Two qubits with antisymmetric exchange, and one mode with longitudinal coupling

With Pauli matrices X, Y, Z and an untruncated oscillator a, in units of a's quantum,
H = 0.25(X₁Z₂ − Z₁X₂) + a†a + (0.8Z₁ + 0.4Z₂)(a + a†).
Bound the ground energy E from below, by sums of squares and by constraints on the ground state's moments.

Bounds are rounded outwards (lower ones down, upper ones up). Gaps and percentages come from the printed numbers, unless stated otherwise.

H is real and commutes with Y₁Y₂(−1)^(a†a). A Ritz state with up to 16 quanta gives E ≤ −1.5073013, which is S ≈ 1.01 below the uncoupled level at −0.500. Dropping the square A†A with A = 0.8Z₁ + 0.4Z₂ + a leaves −0.8 + 0.25(X₁Z₂ − Z₁X₂) − 0.64Z₁Z₂, so E ≥ −1.6122, a gap of 0.10 S.

Any other squares A†A may be dropped too, if what remains acts on the qubits alone. Letting A combine a, a† and qubit operators of the same symmetry gives −1.5318, closing 77% of that gap. Further terms in A, the best pair first, with the runners-up in brackets:
Z₁Z₂a and Z₁Z₂a†: −1.5119, 96% closed (in their place, the pair with Y₁Y₂a would reach about −1.5216 and that with X₁X₂a −1.5226).
iY₁a and iY₁a†: −1.5107, 97% closed (in their place, the pair with X₁Z₂a would reach about −1.5107 and that with iY₂a −1.5107).
Z₁X₂a and Z₁X₂a†: −1.5095, 98% closed (in their place, the pair with iY₂a would reach about −1.5095 and that with Y₁Y₂a −1.5101).
iY₂a and iY₂a†: −1.5090, 98% closed (in their place, the pair with X₁X₂a would reach about −1.5090 and that with X₁Z₂a −1.5090).
X₁Z₂a and X₁Z₂a†: −1.50806, 99% closed (in their place, the pair with X₁X₂a would reach about −1.50896 and that with Y₁Y₂a −1.50898).

Pruned and rounded, such a certificate is H = R + Σ Qᵢⱼvᵢ†vⱼ, with Q positive semidefinite and given by its lower triangle:
v = (X₁, Z₁, Z₂, iZ₁Y₂, a, a†, Z₁Z₂a, Z₁Z₂a†),
Q = [0.031; 0.005, 0.163; 0.124, 0.149, 0.989; 0.001, −0.012, −0.123, 0.05; 0.051, 0.192, 0.408, −0.053, 0.354; −0.051, −0.001, −0.08, −0.053, −0.036, 0.143; 0.053, 0.078, 0.52, −0.051, 0.144, −0.036, 0.356; 0.053, −0.006, 0.089, 0.051, 0.036, −0.144, 0.036, 0.147].
Expanding reproduces H's terms with oscillators, here up to adjoints:
Z₁a: 0.192 − 0.001 + 0.52 + 0.089 = 0.8
Z₂a: 0.078 − 0.006 + 0.408 − 0.08 = 0.4
a†a: 0.354 + 0.143 + 0.356 + 0.147 = 1
X₁a: 0.051 − 0.051 = 0
X₂a: −0.051 + 0.051 = 0
iY₁Z₂a: −0.053 + 0.053 = 0
iZ₁Y₂a: 0.053 − 0.053 = 0
a²: −0.036 + 0.036 = 0
Z₁Z₂a²: 0.036 − 0.036 = 0
Z₁Z₂a†a: 2·0.144 − 2·0.144 = 0
What remains is R = −1.523 + 0.002(X₁Z₂ − Y₁Y₂) − 0.004Z₁X₂ − 0.01Z₁Z₂, whose lowest eigenvalue gives E ≥ −1.536. This short version closes 73% of the first gap.

Allowing every A that is linear in the oscillator is the same as minimizing ⟨H⟩ over moments of degree 2 with all ⟨A†A⟩ ≥ 0, and gives −1.50806. An eigenstate also has ⟨[H, O]⟩ = 0, which that optimum violates. Of the most violated cases, these four gain most, with shares from unrounded bounds:
[H, X₂a] = 0.4iY₂ − 0.8Z₁X₂ − X₂a + 0.5iX₁Y₂a + 0.8i(Y₂a² + Y₂a†a) has the mean 0.014. Imposed alone, it closes 4.3% of what is left.
[H, X₁a] = 0.8iY₁ − 0.4X₁Z₂ − X₁a − 0.5iY₁X₂a + 1.6i(Y₁a² + Y₁a†a) has the mean −0.014. Imposed alone, it closes 3.3% of what is left.
[H, Z₂a] = −0.4 − 0.8Z₁Z₂ − Z₂a + 0.5iZ₁Y₂a has the mean −0.0042. Imposed alone, it closes 2.0% of what is left.
[H, Z₁a] = −0.8 − 0.4Z₁Z₂ − Z₁a − 0.5iY₁Z₂a has the mean 0.0032. Imposed alone, it closes 1.3% of what is left.
A ground state has ⟨O†[H, O]⟩ ≥ 0 as well, since O cannot lower its energy. One case limits the fourth moment:
O = a²: ⟨1.6Z₁a†²a + 0.8Z₂a†²a + 2a†²a²⟩ ≤ 0.

In the table O runs over the products whose commutator fits the degree, and ⟨Oᵢ†[H, Oⱼ]⟩ is a positive matrix.
constraints | moments | lower bound | gap/S | time
degree 2: squares | 27 | −1.50806 | 7.5e-4 | 20 ms
and [H, O] | 27 | −1.507366 | 6.4e-5 | 20 ms
and O†[H, O] | 27 | −1.507366 | 6.4e-5 | 40 ms
degree 4: squares alone | 65 | −1.50806 | 7.5e-4 | 40 ms
and O†[H, O] for O = a² | 65 | −1.50780 | 4.9e-4 | 30 ms
and [H, O] | 65 | −1.507319 | 1.8e-5 | 30 ms
and O†[H, O] | 65 | −1.5073105* | 9.1e-6 | 0.1 s
*Proved, but the solver was too inaccurate to tell whether these constraints give more.
Squares of degree 4 alone gain nothing, as their quartic terms cannot cancel. The solver's residuals are bounded with the ground state's ‖aᵏψ‖ ≤ 1.2ᵏ, which follows from taking those powers for O. Maximizing ⟨H⟩ under the last row's constraints gives E ≤ −1.5072967 with no trial state.

With ⟨H⟩ held below the Ritz bound, the sixth row encloses these moments of the equal mixture of ground states:
moment | first row's optimum (uncertified) | proved
⟨X₁Z₂⟩ | −0.207 | [−0.207, −0.204]
⟨Z₁X₂⟩ | 0.333 | [0.331, 0.333]
⟨Z₁a⟩ | −1.134 | [−1.129, −1.127]
⟨Z₂a⟩ | −1.098 | [−1.096, −1.094]
⟨a²⟩ | 1.346 | [1.340, 1.342]
⟨a†a⟩ | 1.320 | [1.307, 1.310]